A Schur complement for the transverse-field Ising model on a bow tie

The bonds ⟨ij⟩ are 1–2, 1–3, 2–3, 3–4, 3–5, 4–5. With Pauli matrices, H = Σ J ZᵢZⱼ − Σ h Xᵢ. Enclose the lowest eigenvalue E₀ for
  (a) J = −1; h = 3
  (b) J = 2 on 1–2, 4–5 and −1 elsewhere; h = 1 on site 3 and 2 elsewhere
  (c) J = −1; h = 1

Bounds, including intermediate ones, are rounded outwards (lower ones down, upper ones up). Percentages come from the rounded numbers as printed.

(a) No off-diagonal element is positive, so by Perron–Frobenius some ground state is nonnegative and has every symmetry. Up to the site permutations (1 4 2 5) and (1 2), and flipping all spins, the amplitudes (with their weights) are ψ₁ on ↑↑↑↑↑ (2), ψ₂ on ↓↑↑↑↑ (8), ψ₃ on ↑↑↓↑↑ (2), ψ₄ on ↓↓↑↑↑ (4), ψ₅ on ↓↑↓↑↑ (8), ψ₆ on ↓↑↑↓↑ (8). The weight w counts the configurations that share an amplitude. H is symmetric for the squared norm Σ wψ², and ⟨H⟩ = Σ wψ(Hψ)/Σ wψ². On the amplitudes, H acts as
  (Hψ)₁ = −6ψ₁ − 12ψ₂ − 3ψ₃
  (Hψ)₂ = −3ψ₁ − 2ψ₂ − 3ψ₄ − 3ψ₅ − 6ψ₆
  (Hψ)₃ = −3ψ₁ + 2ψ₃ − 12ψ₅
  (Hψ)₄ = −6ψ₂ − 5ψ₄ − 6ψ₅
  (Hψ)₅ = −3ψ₂ − 3ψ₃ − 3ψ₄ + 2ψ₅ − 6ψ₆
  (Hψ)₆ = −6ψ₂ − 6ψ₅ − ψ₆

Single out ψ₁, which has the lowest diagonal entry. Call its index a, and write Hₐₖ for the coefficient of ψₖ in (Hψ)ₐ. The block Q of the other amplitudes has no positive off-diagonal element. So for any positive vector u, it exceeds the diagonal matrix of the ratios dₖ = (Qu)ₖ/uₖ by a sum of squares. Eliminating those amplitudes then proves H ≥ E, if E is below every dₖ and Σₖ HₐₖHₖₐ/(dₖ − E) ≤ Hₐₐ − E. With u = (7, 5, 7, 5, 5) the ratios are −80/7, −10, −107/7, −77/5, −77/5, and E = −15.8 passes:
  36/(−80/7 + 15.8) + 9/(−10 + 15.8) ≤ 9.7871 ≤ −6 + 15.8 = 9.8.

For an upper bound, ψ = (10, 7, 5, 7, 5, 5) has Hψ = (−159, −110, −80, −107, −77, −77) and ⟨H⟩ = (−3180 − 6160 − 800 − 2996 − 3080 − 3080)/(200 + 392 + 50 + 196 + 200 + 200) = −9648/619 ≤ −15.5864. Second-order perturbation theory, Hₐₐ − Σₖ HₐₖHₖₐ/(Hₖₖ − Hₐₐ), gives −6 − 9 − 9/8 = −16.125, provably too low.

Hence −15.8 ≤ E₀ ≤ −15.5864, a gap of 2.2% of the trial energy's depth below the best unsymmetrized configuration (at −6). Numerically (uncertified) E₀ ≈ −15.5919, so the lower bound has 97% of the slack.

(b) Now
  (Hψ)₁ = −8ψ₂ − ψ₃
  (Hψ)₂ = −2ψ₁ − 2ψ₂ − 2ψ₄ − ψ₅ − 4ψ₆
  (Hψ)₃ = −ψ₁ + 8ψ₃ − 8ψ₅
  (Hψ)₄ = −4ψ₂ + 3ψ₄ − 4ψ₅
  (Hψ)₅ = −ψ₂ − 2ψ₃ − 2ψ₄ + 2ψ₅ − 4ψ₆
  (Hψ)₆ = −4ψ₂ − 4ψ₅ − 5ψ₆

Single out ψ₆. With u = (1, …, 1) the ratios are −9, −7, −1, −5, −3, and E = −11.02 passes:
  16/(−7 + 11.02) + 16/(−3 + 11.02) ≤ 5.9752 ≤ −5 + 11.02 = 6.02.

With u = (7, 8, 3, 4, 5) the ratios are −67/7, −43/8, −23/3, −10, −12/5, and E = −10.29 passes:
  16/(−43/8 + 10.29) + 16/(−12/5 + 10.29) ≤ 5.2833 ≤ −5 + 10.29 = 5.29.

For an upper bound, ψ = (8, 10, 3, 5, 6, 12) has Hψ = (−83, −100, −32, −49, −62, −124) and ⟨H⟩ = (−1328 − 8000 − 192 − 980 − 2976 − 11904)/(128 + 800 + 18 + 100 + 288 + 1152) ≤ −10.2091. Second-order perturbation theory gives −5 − 16/3 − 16/7 ≈ −12.619, provably too low.

Hence −10.29 ≤ E₀ ≤ −10.2091, a gap of 1.3% of the trial energy's depth below the best unsymmetrized configuration (at −4). Numerically E₀ ≈ −10.2124, so the lower bound has 96% of the slack.

(c) Now
  (Hψ)₁ = −6ψ₁ − 4ψ₂ − ψ₃
  (Hψ)₂ = −ψ₁ − 2ψ₂ − ψ₄ − ψ₅ − 2ψ₆
  (Hψ)₃ = −ψ₁ + 2ψ₃ − 4ψ₅
  (Hψ)₄ = −2ψ₂ − 3ψ₄ − 2ψ₅
  (Hψ)₅ = −ψ₂ − ψ₃ − ψ₄ + 2ψ₅ − 2ψ₆
  (Hψ)₆ = −2ψ₂ − 2ψ₅ + ψ₆

Single out ψ₁. With u = (1, …, 1) the ratios are −6, −2, −7, −3, −3, and E = −8.14 passes:
  4/(−6 + 8.14) + 1/(−2 + 8.14) ≤ 2.0321 ≤ −6 + 8.14 = 2.14.

With u = (3, 2, 2, 1, 1) the ratios are −11/3, 0, −7, −7, −7, and E = −7.26 passes:
  4/(−11/3 + 7.26) + 1/(0 + 7.26) ≤ 1.2510 ≤ −6 + 7.26 = 1.26.

For an upper bound, ψ = (22, 6, 3, 4, 2, 2) has Hψ = (−159, −44, −24, −28, −13, −14) and ⟨H⟩ = (−6996 − 2112 − 144 − 448 − 208 − 224)/(968 + 288 + 18 + 64 + 32 + 32) = −5066/701 ≤ −7.2268. Second-order perturbation theory gives −6 − 1 − 1/8 = −7.125, provably too high.

Hence −7.26 ≤ E₀ ≤ −7.2268, a gap of 2.7% of the trial energy's depth below the best unsymmetrized configuration (at −6). Numerically E₀ ≈ −7.2301, so the lower bound has 90% of the slack.